Comparing five minima of two electrons on seven charges 1/2

Two electrons move in the continuum around fixed charges 1/2, 1/2, 1/2, 1/2, 1/2, 1/2 and 1/2. In atomic units Ĥ has their kinetic energy and all Coulomb energies, including C/R among the centres. E(R) is the lowest level of the symmetry named:
(a) X(1), X(2), X(3), X(4), X(5), X(6) and X(7) lie on a line in that order, with spacing R: ¹Σg⁺ (totally symmetric) of D∞h
(b) X(1) and X(2) are the poles of a pentagonal bipyramid with every edge R, and X(3), X(4), X(5), X(6) and X(7) go round its equator: ¹A₁′ of D5h
(c) X(2), X(3), X(4), X(5), X(6) and X(7) go round a regular hexagon, at a distance R from X(1) at its centre: ¹A₁g of D6h
(d) X(1), X(2), X(3), X(4), X(5), X(6) and X(7) go round a regular heptagon of side R: ¹A₁′ of D7h
(e) X(2) and X(3) are the poles of a regular octahedron and X(4), X(5), X(6) and X(7) go round its equator, all at a distance R from X(1) at its centre: ¹A₁g of Oh
How do their minima over R compare?

Bounds are rounded outwards (lower ones down, upper ones up). Differences between minima and their percentages come from the printed bounds.

At sizes chosen from an uncertified scan of each curve, correlated Gaussians give upper bounds. Lower bounds come from Bazley's projection of the repulsion, or from Temple's inequality weighted by the inverse kinetic energy, with Bazley's bound on the next level of the same symmetry. Near each minimum:

curve | C | enclosures of E at sizes R
(a) | 6·(1/4)/1 + 5·(1/4)/2 + 4·(1/4)/3 + 3·(1/4)/4 + 2·(1/4)/5 + (1/4)/6 = 2.7875 | [−0.3762046, −0.3761667] at 2.985, [−0.3762693, −0.3762320] at 3.05, [−0.3762091, −0.3761693] at 3.11
(b) | 15·(1/4)/1 + (1/4)/1.051 + 5·(1/4)/1.618 ≈ 4.760 | [−0.4613694, −0.4613457] at 2.855, [−0.4614123, −0.4613886] at 2.9, [−0.4613776, −0.4613498] at 2.925
(c) | 12·(1/4)/1 + 6·(1/4)/1.732 + 3·(1/4)/2 ≈ 4.241 | [−0.43389108, −0.43388663] at 2.812, [−0.43389833, −0.43389399] at 2.83, [−0.43388989, −0.43388530] at 2.844
(d) | 7·(1/4)/1 + 7·(1/4)/1.802 + 7·(1/4)/2.247 ≈ 3.500 | [−0.3786312, −0.3786136] at 2.66, [−0.3786584, −0.3786407] at 2.7, [−0.3786255, −0.3786085] at 2.73
(e) | 6·(1/4)/1 + 12·(1/4)/1.4142 + 3·(1/4)/2 ≈ 3.996 | [−0.477941, −0.477817] at 2.39, [−0.478148, −0.478025] at 2.45, [−0.477949, −0.477813] at 2.52

Scaling lengths by R turns R²Ĥ into a kinetic energy plus R times a fixed potential, so R²E is concave and lies above its chords. The chords through those sizes bound the minimum, and chords through further ones, which are not listed, show that E is higher in the rest of the range given. Where that range is open at one end or both, bounds without the electrons' repulsion cover what remains. A minimum over less than all R may be only local.

curve | sizes solved | range | R at the minimum | minimum | above (e)
(a) | 8 | R ≤ 3.8 | 2.985 to 3.11 | [−0.376287, −0.3762320] | [0.101738, 0.1019380] (±0.098%)
(b) | 9 | R ≤ 18 | 2.855 to 2.925 | [−0.461424, −0.4613886] | [0.016601, 0.0167814] (±0.54%)
(c) | 11 | R ≤ 25 | 2.812 to 2.844 | [−0.4338999, −0.43389399] | [0.0441251, 0.04427601] (±0.17%)
(d) | 11 | R ≤ 25 | 2.66 to 2.73 | [−0.378669, −0.3786407] | [0.099356, 0.0995293] (±0.087%)
(e) | 9 | R ≤ 23 | 2.39 to 2.52 | [−0.47817, −0.478025] | —

The minima are ordered (e) < (b) < (c) < (d) < (a). At R = 2.45, (e) is at least 0.016601 below each of the others anywhere in its range. Nothing is proved about other shapes.